A moment bootstrap for the Hubbard model on the stacked honeycomb lattice at n = 1/2

Spin-½ electrons move on an infinite three-dimensional lattice with sites A and B in each cell. Each cell's bonds, with the far end's cell offset in brackets, are of two types:
  α: A–B, B–A(1,0,0), B–A(0,1,0), with t = 1
  β (between layers): A–A(0,0,1), B–B(0,0,1), with t = 0.25
Each site has five bonds.

  H = −Σ_bonds t T_ij + Σ_sites U d_i,

with T_ij = Σ_σ (c†_iσ c_jσ + h.c.), n_i = n_i↑ + n_i↓ and d_i = n_i↑ n_i↓. Here U = 4. There are n = 1/2 electrons per site, or 1 per cell, and e is the ground-state energy per site. Which families of operators raise the lower bound on e most?

Bounds on e are rounded outwards (lower ones down, upper ones up), and a tiny safety margin can shift even round values. Gaps and percentages come from the rounded bounds.

For any operators O_a, the matrix ⟨O_a† O_b⟩ is positive semidefinite. The expectation values (moments) of a ground state averaged over the symmetries of H obey this. So the least energy of all symmetric moments that do, and that have the given density, is a lower bound, which a sum of squares certifies. Sites are named by position, so B100 is site B of cell (1,0,0). The equation of motion
  [c↑(A111), H] = −[c↑(B011) + c↑(B101) + c↑(B111)] − 0.25 [c↑(A110) + c↑(A112)] + 4 n↓(A111) c↑(A111)
suggests which O to try.

Positive density matrices on single bonds, kept throughout, give e ≥ −1.7501. At that optimum the amplitudes g = ⟨c†_i↑ c_j↑⟩ around a site have Σg² = 5 × 0.250² ≈ 0.313, above Pauli's limit ⟨n↑⟩(1 − ⟨n↑⟩) = 0.250 × 0.750 ≈ 0.188. Operators are taken from windows: those of radius 0 to 2, counted in bonds, around the sites A000 A001 hold 2, 10 and 30 sites. Taking as O every c_i and c†_i in the largest window gives −1.2191. That optimum has Σg² = 3 × 0.192² + 2 × 0.068² ≈ 0.120. The site is empty, spin up, spin down or doubly occupied with probabilities 0.500, 0.250, 0.250 and 0, for which Cauchy–Schwarz allows 0.250(√0.500 + √0)² ≈ 0.125. Adding b_iσ = (2n_i,−σ − 1)c_iσ gives −1.1115. With windows of radius 0, 1 and 2 this bound is −1.7501, −1.3401 and −1.1115.

Upper bounds come from trial states. Uncorrelated sites, filled at random so as to minimize just the on-site terms, have energy 0. A Hartree–Fock state (local spins up to 0.04, a net spin of 0.04 per site) gives e ≤ −0.8677. Separate rods holding 8/15 of the bonds, in matrix-product states of bond dimension 120, give e ≤ −0.8628. A gap is the distance from a lower bound to −0.8677, relative to the energy 0.8677 gained over the uncorrelated sites.

Each round now tries every remaining family and keeps the best. One-site operators fill the window of radius 2, and the others that of radius 1, which has 12 bonds. Here a pair i, j is a bond; a triple i, j, k is any three connected sites; l is two bonds from i; ñ_i = n_i − 1; S is the spin. Adjoints and all spin components are included. The 4-site ρ is the density matrix of the sites A000 B000 A001 B001. A ground state also has ⟨[H, O]⟩ = 0, which is tried for number-conserving O of low degree whose equation needs no new moments. Trials above a size limit were skipped. Each entry is the rise of the rounded lower bound, in percent of the distance 0.2438 from −1.1115 to the upper bound, and 0 stands for anything under 0.05.
family | new moments at first | round 1 | round 2 | round 3 | round 4 | round 5
{n_i, n_i², S_i, c†_i c_j} | 189 | 0 | 0 | 0 | 0 | 0
{c_i c_i, c_i c_j} | 64 | 0 | 0 | 0 | 0.2 | 0
ñ_i c_j | 114 | 9.3 | 0.1 | 0.1 | 0.4 | kept
S_i c_j | 136 | 16.6 | kept | kept | kept | kept
c†_i c_j c_j | 114 | 0.4 | 0.2 | 0.2 | kept | kept
S_i S_j | 27 | 0 | 0 | 0 | 0 | 0
ñ_i ñ_j | 13 | 0 | 0 | 0 | 0 | 0
{c†_i b_j, b†_i b_j} | 223 | 1.0 | 0 | 0 | 0 | 0
S_i b_j | 136 | 9.4 | 0.4 | kept | kept | kept
c†_i c_j c_k | 1257 | 0.9 | not tried | not tried | not tried | not tried
S_i S_l | 59 | 0 | 0 | 0 | 0 | 0
4-site ρ | 275 | 0 | 0 | 0 | 0 | 0
⟨[H, O]⟩ = 0 | 0 | no equations | no equations | no equations | 0 | 0.2
Most of what ñ_i c_j offered in round 1 is also supplied by S_i c_j. Most of what S_i b_j offered in round 1 is also supplied by S_i c_j.

In the ladder each row adds to those above it. The last columns are some uncertified means at one optimum. Sums and limits use their unrounded values.
added | moments | largest matrix | seconds for this solve alone | lower bound | gap | d_i | T_ij on α | T_ij on β | S_i·S_j on α | S_i·S_j on β | Σg² | its Cauchy–Schwarz limit
bonds only | 18 | 4 | <0.1 | −1.7501 | 102% | 0.000 | 1.000 | 1.000 | 0.000 | 0.000 | 0.313 | 0.125
c_i | 40 | 30 | <0.1 | −1.2191 | 40% | 0.000 | 0.767 | 0.273 | −0.022 | −0.061 | 0.120 | 0.125
b_i | 86 | 60 | 0.2 | −1.1115 | 28% | 0.007 | 0.722 | 0.225 | −0.107 | −0.111 | 0.104 | 0.154
S_i c_j | 222 | 84 | 0.4 | −1.0711 | 23% | 0.020 | 0.725 | 0.256 | −0.050 | −0.015 | 0.107 | 0.171
S_i b_j | 413 | 108 | 1 | −1.0701 | 23% | 0.021 | 0.726 | 0.255 | −0.047 | −0.011 | 0.107 | 0.172
c†_i c_j c_j | 599 | 132 | 3 | −1.0697 | 23% | 0.021 | 0.726 | 0.255 | −0.050 | −0.017 | 0.107 | 0.172
ñ_i c_j | 819 | 156 | 5 | −1.0688 | 23% | 0.021 | 0.726 | 0.253 | −0.047 | −0.017 | 0.107 | 0.172
⟨[H, O]⟩ = 0 | 819 | 156 | 4 | −1.0682 | 23% | 0.022 | 0.728 | 0.254 | −0.047 | −0.016 | 0.107 | 0.173

From the bound −1.0682 after round 5, leaving out c_i costs 0.2151; b_i costs 0.0456; S_i c_j costs 0.0130; c†_i c_j c_j costs 0.0016; ñ_i c_j costs 0.0014; ⟨[H, O]⟩ = 0 costs 0.0006; S_i b_j costs 0.0003.

The gap 0.2005 of the best bound splits among the terms of H by the difference of their uncertified means:
term | coefficient per site | mean in the bound | in the best trial state | part of the gap
d_i | 4 | 0.02184 | 0.06109 | 0.1570
T_ij on α bonds | −1.5 | 0.72807 | 0.70519 | 0.0343
T_ij on β bonds | −0.25 | 0.25371 | 0.21728 | 0.0091
These approximate parts add up to 0.2004.

Result: −1.0682 ≤ e ≤ −0.8677, a gap of 23%.